A particle in an octomino

· · A ·
· · B C
D E F G
H · · ·

A to H are unit squares. Bound the lowest eigenvalue λ of the continuum −∇² in the lettered region, with ψ = 0 on its walls. Is the five-point finite-difference eigenvalue a bound here?

Bounds are rounded outwards (lower ones down, upper ones up). Gaps and percentages come from the printed bounds.

Enlarging the region lowers λ, so the enclosing 4×4 box gives λ ≥ π²(1/16 + 1/16) ≥ 1.233. Rounding it into a disc of the same area 8 also lowers it (Faber–Krahn), so λ ≥ 2.4048²π/8 ≥ 2.271. Along a wall-to-wall chord of length ℓ, the kinetic energy is at least π²/ℓ² per unit probability. Summed over the axis-parallel chords through a point, 1/ℓ² is 1/16 + 1/9 = 25/144 in F; 1/16 + 1/4 = 5/16 in D and G; 1/9 + 1/4 = 13/36 in B; 1/4 + 1/4 = 1/2 in C; 1/16 + 1 = 17/16 in E; 1/9 + 1 = 10/9 in A; and no less in H. So λ ≥ 25π²/144 ≥ 1.713.

The inscribed 2×2 rectangle BCFG gives λ ≤ π²/2 ≤ 4.935. A better trial state mixes the normalized ground states of three rectangles, each extended by zero: u₁ on BCFG (2×2, level 4.935), u₂ on DEFG (4×1, level 10.49) and u₃ on ABF (1×3, level 10.97). Where they overlap, (∫uᵢuⱼ, ∫∇uᵢ·∇uⱼ) is (0.360, 1.12) for u₁u₂; (0.486, 1.74) for u₁u₃; (0.207, 0.356) for u₂u₃. These are rounded to the safe side, and ψ = 10u₁ + u₂ + u₃ has ∫ψ² ≥ 119.334 and ∫|∇ψ|² ≤ 572.872, so λ ≤ 4.801.

Hersch's method gives each shared edge its own number p, and adds p∫ψ² over that edge to the energy on one side and −p∫ψ² on the other, which changes nothing in total. Each square then separates into intervals with these Robin coefficients at their ends (∞ at walls), and λ is at least the lowest square's level. The table gives each interval's two coefficients and its ground state, with rounded constants and coordinates measured within the square, and adds up the exact levels, each rounded down.

square | x ends: ground state | y ends: ground state | level ≥
A | (∞, ∞): sin(πx) | (−2.4, ∞): sinh(2.36(1−y)) | 9.86 − 5.56 = 4.30
B | (∞, 0.46): sin(1.82x) | (−0.19, 2.4): sin(0.990(1−y) + 0.39) | 3.30 + 0.98 = 4.28
C | (−0.46, ∞): sin(1.21(1−x)) | (0.19, ∞): sin(1.68(1−y)) | 1.45 + 2.83 = 4.28
D | (∞, −1.4): sinh(1.14x) | (2.4, ∞): sin(2.36(1−y)) | −1.31 + 5.58 = 4.27
E | (1.4, −2.35): cosh(2.36x + 0.68) | (∞, ∞): sin(πy) | −5.58 + 9.86 = 4.28
F | (2.35, 0.13): sin(1.20x + 0.47) | (∞, 0.19): sin(1.68y) | 1.45 + 2.83 = 4.28
G | (−0.13, ∞): sin(1.48(1−x)) | (∞, −0.19): sin(1.44y) | 2.20 + 2.07 = 4.27
H | (∞, ∞): sin(πx) | (∞, −2.4): sinh(2.36y) | 9.86 − 5.56 = 4.30

Hence λ ≥ 4.27, set by D and G. Subdividing tightens this. Each row below uses the optimal p on its grid for the lower bound, and Rayleigh–Ritz with piecewise biquadratic functions for the upper one. Graded parts grow as 1:3:5:… from both ends.

parts per side | numbers p | functions | lower | upper | gap/upper | time
1 | 8 | 17 | 4.28 | 4.58 | 6.6% | 8 ms
2 equal | 48 | 97 | 4.35 | 4.52 | 3.8% | 20 ms
4 equal | 224 | 449 | 4.423 | 4.499 | 1.7% | 30 ms
8 equal | 960 | 1921 | 4.459 | 4.493 | 0.76% | 90 ms
8 graded | 960 | 1921 | 4.474 | 4.491 | 0.38% | 90 ms
16 graded | 3968 | 7937 | 4.4848 | 4.4895 | 0.10% | 0.4 s

The certificate's 4.27 closes 90% of the gap between Faber–Krahn's 2.271 and the upper bound 4.4895.

On a box, the five-point Laplacian always underestimates λ. On this region it gives, in floating point:

spacing | inner points | eigenvalue | verdict
1/2 | 17 | 4.4563 | too low
1/3 | 49 | 4.5114 | too high
1/4 | 97 | 4.5197 | too high
1/6 | 241 | 4.5168 | too high
1/8 | 449 | 4.5117 | too high
1/12 | 1057 | 4.5047 | too high
1/16 | 1921 | 4.5007 | too high
1/24 | 4417 | 4.4965 | too high

It errs on both sides, so it is no bound of either kind.